6 repelling beads joined by 8 springs

Classical beads a to f move in three dimensions. Each of the springs ab, af, bc, bd, be, bf, cd, de has the energy r²/2, and each of the 15 pairs of beads adds 1/r, r being their distance. Springs can cross. Enclose the lowest energy E₀.

Bounds are rounded outwards (lower ones down, upper ones up), the best c down, and energies in other dimensions up. Gaps come from the printed bounds.

For any w > 0, 1/r ≥ m(w) − wr²/2 with m = (3/2)w^(1/3), and equality at w = 1/r³. Giving each pair a weight w leaves Σ m(w) plus a quadratic form in the positions, with the matrix Ω = L − L(w), where L is the springs' graph Laplacian and L(w) that of the weights. So Ω ⪰ 0 proves E₀ ≥ Σ m(w).

Equal weights. The degrees are 2, 5, 2, 3, 2, 2, and det(λ − L) = λ(λ − 1)(λ − 2)(λ − 3)(λ − 4)(λ − 6). Its lowest nonzero root, 1, must cover the eigenvalue 6w of L(w), so w = 0.1666 (rounded down) and E₀ ≥ 12.38.

Paths. There are 8, 7 pairs at graph distances D = 1, 2. Try w = c/D³. By Cauchy–Schwarz a pair's r² is at most D times the sum of r² along a shortest path, so it loads each spring there by c/D², shared equally among such paths. The loads, divided by c, are
ab bf: 1 + 3/4 = 1.75
bc be: 1 + (5/2)/4 = 1.625
bd: 1 + 2/4 = 1.5
cd de: 1 + (1/2)/4 = 1.125
af: 1
Loads up to 1 keep Ω ⪰ 0, so c ≈ 0.5714. The unrounded c gives m ≈ 1.2447, 0.6224 and E₀ ≥ 14.31. Testing Ω directly allows c = 0.6153, for 14.67.

Free weights. E is convex in the Gram matrix of the beads, so its minimum in 5 dimensions is easy to find, and its unrounded distances give the best w, here rounded down.
pairs | D | r | w | m
ab bf | 1 | 1.240 | 0.525 | 1.2101
af | 1 | 0.968 | 1.1 | 1.5484
bc be | 1 | 1.232 | 0.535 | 1.2177
bd | 1 | 1.131 | 0.69 | 1.3255
cd de | 1 | 1.006 | 0.982 | 1.4909
ac ae cf ef | 2 | 2.203 | 0.0934 | 0.6806
ad df | 2 | 2.324 | 0.0797 | 0.6455
ce | 2 | 1.892 | 0.147 | 0.7916
Ω has the diagonal 0.109, 2.19, 0.149, 0.187, 0.149, 0.109, and exact elimination finds only the positive pivots 0.109, 0.111, 0.04, 0.003, 0.0005. So E₀ ≥ 15.5163. Weights of 14 digits (<0.01 s) give 15.521304, and with the best of 150 descents in 3D,
15.521304 ≤ E₀ ≤ 15.521305.

Relative to the upper bound, the gap is 20% with equal weights, 7.8% with paths, 5.5% with the best c and under 0.0001% with free weights. The relaxed optimum spans 3 dimensions (numerically), with Σx² = 5.10, 1.79, 0.468 along its principal axes. The best energies found in 1D (17.6044) and in 2D (15.5451) obey the same bound.